A two-dimensional donor with Rashba coupling, in a Zeeman field

In effective atomic units, H = ½p² + 2(σ_xp_y − σ_yp_x) − σ_z − 1/r, with Pauli matrices σ. Enclose E, the lowest level with J_z = L_z + σ_z/2 = −1/2, in the 2D continuum.

Bounds, including intermediate ones, are rounded outwards (lower ones down, upper ones up), and each ε up to which W ≥ 0 is proved is rounded down. Gaps and percentages come from the printed numbers.

Without the attraction, H₀ has the lowest band ½p² − √((2p_y)² + (2p_x)² + 1²). At its minimum the spin makes an angle with the field whose cosine is 0.25, and the energy is E₀ = −2²/2 − 1²/8 = −2.125.

Absorbing the coupling into a matrix gauge field costs at most (4 + 4)/2, so the diamagnetic inequality gives E ≥ −2 − 4 − 1 = −7. Giving 0.25p² to the attraction puts its lowest level in this sector, n = 1/2, at −2/0.5. Then the band of H₀ − 0.25p² starts at −2²/1 − 0.5·1²/8 = −4.0625. Together, E ≥ −8.063. From above, the trial function e^(−λr) with n, m, spin = 1/2, 0, ↓ has ⟨H⟩ = 0.5λ² − 2λ + 1, and λ = 2 gives E ≤ −1.

To prove E ≥ ε, show that H − ε has no negative eigenvalue. For a share t of the kinetic energy, write H − ε = [t(p² + λ²)/2 − 1/r] + W. The bracket is diagonal in the Sturmians, which are Coulomb functions with the common exponent λ and ⟨1/r⟩ = 1. Its entries are tλn − 1, with n = radial nodes + |m| + ½, so only the first few are negative. If W ≥ 0, then W ≥ WP(PWP)⁻¹PW for any projector P (Aronszajn), and with P on a few Sturmians that leaves a finite matrix. For one function φ, with w = ⟨s, Wφ⟩ on each Sturmian s, the determinant changes sign, so that one negative eigenvalue is lifted, if ⟨φ, Wφ⟩ + Σw²/(tλn − 1) < 0. Sturmians left out of a table have w = 0.

Take t = 0.41, λ = 3 and ε = −5.33. Then the band of H₀ − 0.205p² starts at −2²/1.18 − 0.59·1²/8 ≥ −3.46359. That is at least ε + tλ²/2 = −3.485, so W ≥ 0. For the single Sturmian φ with n, m, spin = 1/2, 0, ↓,
  Wφ = [0.885/r + 0.83 + 2(σ_xp_y − σ_yp_x) − σ_z]φ.
The table has each operator's element between s and φ at λ = 1. By scaling, w is their sum with the weights 0.83/3 ≈ 0.27667, 2 and −1/3 ≈ −0.33333, plus 0.885 for s = φ.
s (n, m, spin) | overlap | σ_xp_y − σ_yp_x | σ_z | w | tλn − 1 | w²/(tλn − 1)
1/2, 0, ↓ | 1/2 | 0 | −1/2 | 1.1900 | −0.385 | −3.6782
3/2, 0, ↓ | −1/2 | 0 | 1/2 | −0.30500 | 0.845 | 0.11009
3/2, −1, ↑ | 0 | −√2/2 | 0 | −1.4142 | 0.845 | 2.3668
The last column and ⟨φ, Wφ⟩ = 1.1900 add up to −0.011 < 0. That lifts the bracket's only negative entry, so E ≥ −5.33.

A mixture φ = Σ c·s does better, at t = 0.35, λ = 3 and ε = −4.85. Then the band of H₀ − 0.175p² starts at −2²/1.3 − 0.65·1²/8 ≥ −3.15818. That covers ε + tλ²/2 = −3.275. With ⟨X⟩ for ⟨s, Xφ⟩ at λ = 3,
  w = ⟨s, Wφ⟩ = 1.95·n·c + 0.35⟨1⟩ + 2⟨σ_xp_y − σ_yp_x⟩ − ⟨σ_z⟩.
s (n, m, spin) | c | ⟨1⟩ | ⟨σ_xp_y − σ_yp_x⟩ | ⟨σ_z⟩ | w | tλn − 1 | w²/(tλn − 1)
1/2, 0, ↓ | 20 | 3.1667 | −6.3640 | −3.1667 | 11.047 | −0.475 | −256.92
3/2, 0, ↓ | 1 | −2.5000 | 0 | 2.5000 | −0.45000 | 0.575 | 0.352
3/2, −1, ↑ | 9 | 4.50000 | −14.8492 | 4.50000 | −6.2984 | 0.575 | 68.991
5/2, 0, ↓ | −1 | −1.1667 | 6.3640 | 1.1667 | 6.2780 | 1.625 | 24.254
5/2, −1, ↑ | 0 | −2.598076 | −1.224745 | −2.598076 | −0.76074 | 1.625 | 0.356
7/2, 0, ↓ | 0 | 0.50000 | 0 | −0.50000 | 0.67500 | 2.675 | 0.170
7/2, −1, ↑ | 0 | 0 | 1.7321 | 0 | 3.4642 | 2.675 | 4.4862
Here Σ cw = 157.5 and the last column sums to −158.3. Their total is negative, so E ≥ −4.85.

Now P takes all Sturmians with n ≤ N. The upper bound is Rayleigh–Ritz's in the same shells, with its own λ, and both are checked in interval arithmetic.
N | functions | λ | t | lower | upper | gap/binding | seconds, given λ
1/2 | 1 | 3 | 0.41 | −5.32 | −1.0 | 1.6 | 0.01
3/2 | 3 | 3 | 0.37 | −4.94 | −4.53 | 0.15 | 0.009
5/2 | 5 | 3 | 0.359 | −4.821 | −4.748 | 0.027 | 0.01
9/2 | 9 | 3 | 0.357 | −4.80165 | −4.7996 | 7.7e-4 | 0.01
13/2 | 13 | 3 | 0.357 | −4.801162 | −4.801115 | 1.8e-5 | 0.01
19/2 | 19 | 3 | 0.35 | −4.80115032 | −4.80115017 | 5.6e-8 | 0.009
The binding energy obeys 2.67615017 ≤ E₀ − E ≤ 2.67615032, and relative gaps use its lower end. The earlier lower bounds fall short of the best upper one by 82% (diamagnetic inequality), 122% (shared kinetic energy), 20% (one-function projection) and 1.8% (mixture).

Perturbation theory from −2 adds 1 at first order, and −4 (|m| = 1) at second order. Its total, −5.000, is below the best lower bound by 7.4% of the binding energy.

At N = 13/2 and λ = 3, a small t leaves more Sturmians with tλn < 1, and a large t makes W ≥ 0 fail sooner:
t | 1/(tλ) | W ≥ 0 is proved up to ε = | lower
0.04 | 8.33 | −2.384 | none found
0.09 | 3.70 | −2.717 | −4.80154
0.2 | 1.67 | −3.500 | −4.801233
0.357 | 0.934 | −4.798 | −4.801162
0.67 | 0.498 | −9.117 | −9.12

The best Ritz function's moments (uncertified), with the first trial's in brackets, are ⟨1/r⟩ ≈ 4.33 (4.00), ⟨r⟩ ≈ 0.441 (0.500), ⟨σ_xp_y − σ_yp_x⟩ ≈ −2.78 (0) and ⟨σ_z⟩ ≈ −0.138 (−1.00). The weights of abs(m) = 0 and 1 are 0.5691 and 0.4309.

Other levels, bounded the same way:
sector | level | lower | upper | level − E ≥ | ≤
J_z = 1/2 | 1 | −5.4552 | −5.4551 | −0.6541 | −0.6539
J_z = 3/2 | 1 | −3.1094 | −3.1093 | 1.6917 | 1.6919
J_z = −3/2 | 1 | −2.9983 | −2.9982 | 1.8028 | 1.8030

Varying the Zeeman field:
Zeeman field | E₀ | binding at least | at most
0 | −2 | 3.0390 | 3.0391
0.5 | −65/32 | 2.8645 | 2.8646
1 | −2.125 | 2.6761 | 2.6762
2 | −2.5 | 2.2705 | 2.2706
4 | −4 | 1.3719 | 1.3720